A ground-state bootstrap for a spin-½ chain of period two with XXZ, XX, ZZ and X terms

Each cell n ∈ ℤ has two spins ½, with Pauli matrices (Xₙ, Yₙ, Zₙ) and (X′ₙ, Y′ₙ, Z′ₙ), and

H = Σₙ [XₙX′ₙZₙ₊₁ − 2 (X′ₙXₙ₊₁ + Z′ₙZₙ₊₁) + 0.5 Xₙ].

Without a trial state, bound ⟨X′ₙZₙ₊₁⟩ and the energy per cell, e, in every translation-invariant ground state.

Bounds are rounded outwards (lower ones down, upper ones up). Widths and percentages come from the printed bounds.

A ground state is stationary and no local operator A can lower its energy, so ⟨[H, A]⟩ = 0 and ⟨A†[H, A]⟩ ≥ 0. For example,

[H, Xₙ] = 2i(−2Z′ₙ₋₁Yₙ + Xₙ₋₁X′ₙ₋₁Yₙ),
[H, Zₙ] = 2i(−0.5Yₙ + 2X′ₙ₋₁Yₙ − YₙX′ₙZₙ₊₁),
[H, X′ₙ] = 2i(−2Y′ₙZₙ₊₁),
[H, Z′ₙ] = 2i(2Y′ₙXₙ₊₁ − XₙY′ₙZₙ₊₁).

A semidefinite program over locally translation-invariant density matrices on four spins (ordered 1, 1′, 2, …) gives only ⟨X′ₙZₙ₊₁⟩ ≥ −1. Each line adds one equation, or the real part of one inequality, rescaled and with its strings translated to the origin. It was picked for its gain and brevity, from up to 12 violated ones tried at that step. Its value at the previous optimum and the program's new bound follow. Any last steps that gained almost nothing are left out.
- A = Y′₁: ⟨2X′₁Z₂ − 2Z′₁X₂ + X₁Z′₁Z₂⟩ = 0 (was −2.00), and still ⟨X′ₙZₙ₊₁⟩ ≥ −1.
- A = X′₁ − Z′₁: ⟨2X′₁X₂ + 2X′₁Z₂ + 2Z′₁X₂ + 2Z′₁Z₂ − X₁X′₁Z₂ − X₁Z′₁Z₂⟩ ≥ 0 (was −4.00), and now ⟨X′ₙZₙ₊₁⟩ ≥ −0.591.
- A = Y′₁X₂: ⟨Z′₁⟩ = 0 (was −0.62), and now ⟨X′ₙZₙ₊₁⟩ ≥ −0.539.
- A = Y₁: ⟨Z₁ − 4X′₁Z₂ + 4Z′₁X₂ − 2X₁X′₁X₂ + 2Z₁X′₁Z₂⟩ = 0 (was 0.74), and now ⟨X′ₙZₙ₊₁⟩ ≥ −0.536.

Starting afresh from ⟨X′ₙZₙ₊₁⟩ ≤ 1:
- A = Y′₁: ⟨2X′₁Z₂ − 2Z′₁X₂ + X₁Z′₁Z₂⟩ = 0 (was 2.00), and still ⟨X′ₙZₙ₊₁⟩ ≤ 1.
- A = X′₁ + Z′₁: ⟨2X′₁X₂ − 2X′₁Z₂ − 2Z′₁X₂ + 2Z′₁Z₂ − X₁X′₁Z₂ + X₁Z′₁Z₂⟩ ≥ 0 (was −4.00), and now ⟨X′ₙZₙ₊₁⟩ ≤ 0.591.
- A = Y′₁X₂: ⟨Z′₁⟩ = 0 (was −0.62), and now ⟨X′ₙZₙ₊₁⟩ ≤ 0.539.

Starting afresh from e ≤ 4.183:
- A = Y′₁: ⟨2X′₁X₂ + 2Z′₁Z₂ − X₁X′₁Z₂⟩ ≥ 0 (was −4.07), and now e ≤ 0.501.
- A = 2Y′₁ + iZ′₁: ⟨8X₁ − 10X′₁X₂ − 8Z′₁Z₂ − 4X₁Z₂ + 5X₁X′₁Z₂⟩ ≤ 0 (was 8.00), and now e ≤ 0.250.
- A = 2X′₁ + iY′₁: ⟨8Z₁ − 2X′₁X₂ − 10Z′₁Z₂ + X₁X′₁Z₂⟩ ≤ 0 (was 7.01), and now e ≤ 0.188.

The state may be averaged over complex conjugation and over the Pauli strings that commute with H, which settles many equations. With the remaining ones that fit the window (for single strings A within it), and the inequalities of all A on k adjacent spins, the bounds are as follows. Widths are those of e, relative to the estimate |e| ≈ 4.14395 from the trial state below.

spins | k | equations | ⟨X′ₙZₙ₊₁⟩ | e | width / |e| | time
3 | 1 | 3 | −0.538 to 0.535 | −4.183 to 0.001 | 101% | 0.07 s
4 | 1 | 7 | −0.531 to 0.527 | −4.183 to 0.001 | 101% | 0.1 s
5 | 3 | 66 | 0.05779 to 0.05795 | −4.14396 to −4.14311 | 0.021% | 3 s

A matrix-product state of bond dimension 8 has ⟨X′ₙZₙ₊₁⟩ = 0.0579 and proves e ≤ −4.14395. On five spins:

conditions | ⟨X′ₙZₙ₊₁⟩
equations only | −0.961 to 0.672
equations, k = 1 | −0.510 to 0.479
equations, k = 2 | 0.0538 to 0.0592
equations, k = 3 | 0.05779 to 0.05795
e ≤ −4.14395 only | 0.0542 to 0.0616
equations, k = 3, e ≤ −4.14395 | 0.05788 to 0.05790

Without a trial state, the best bounds are 0.05779 ≤ ⟨X′ₙZₙ₊₁⟩ ≤ 0.05795 and −4.14396 ≤ e ≤ −4.14311. They come from the first table's row for five spins. The programs' certificates are not printed.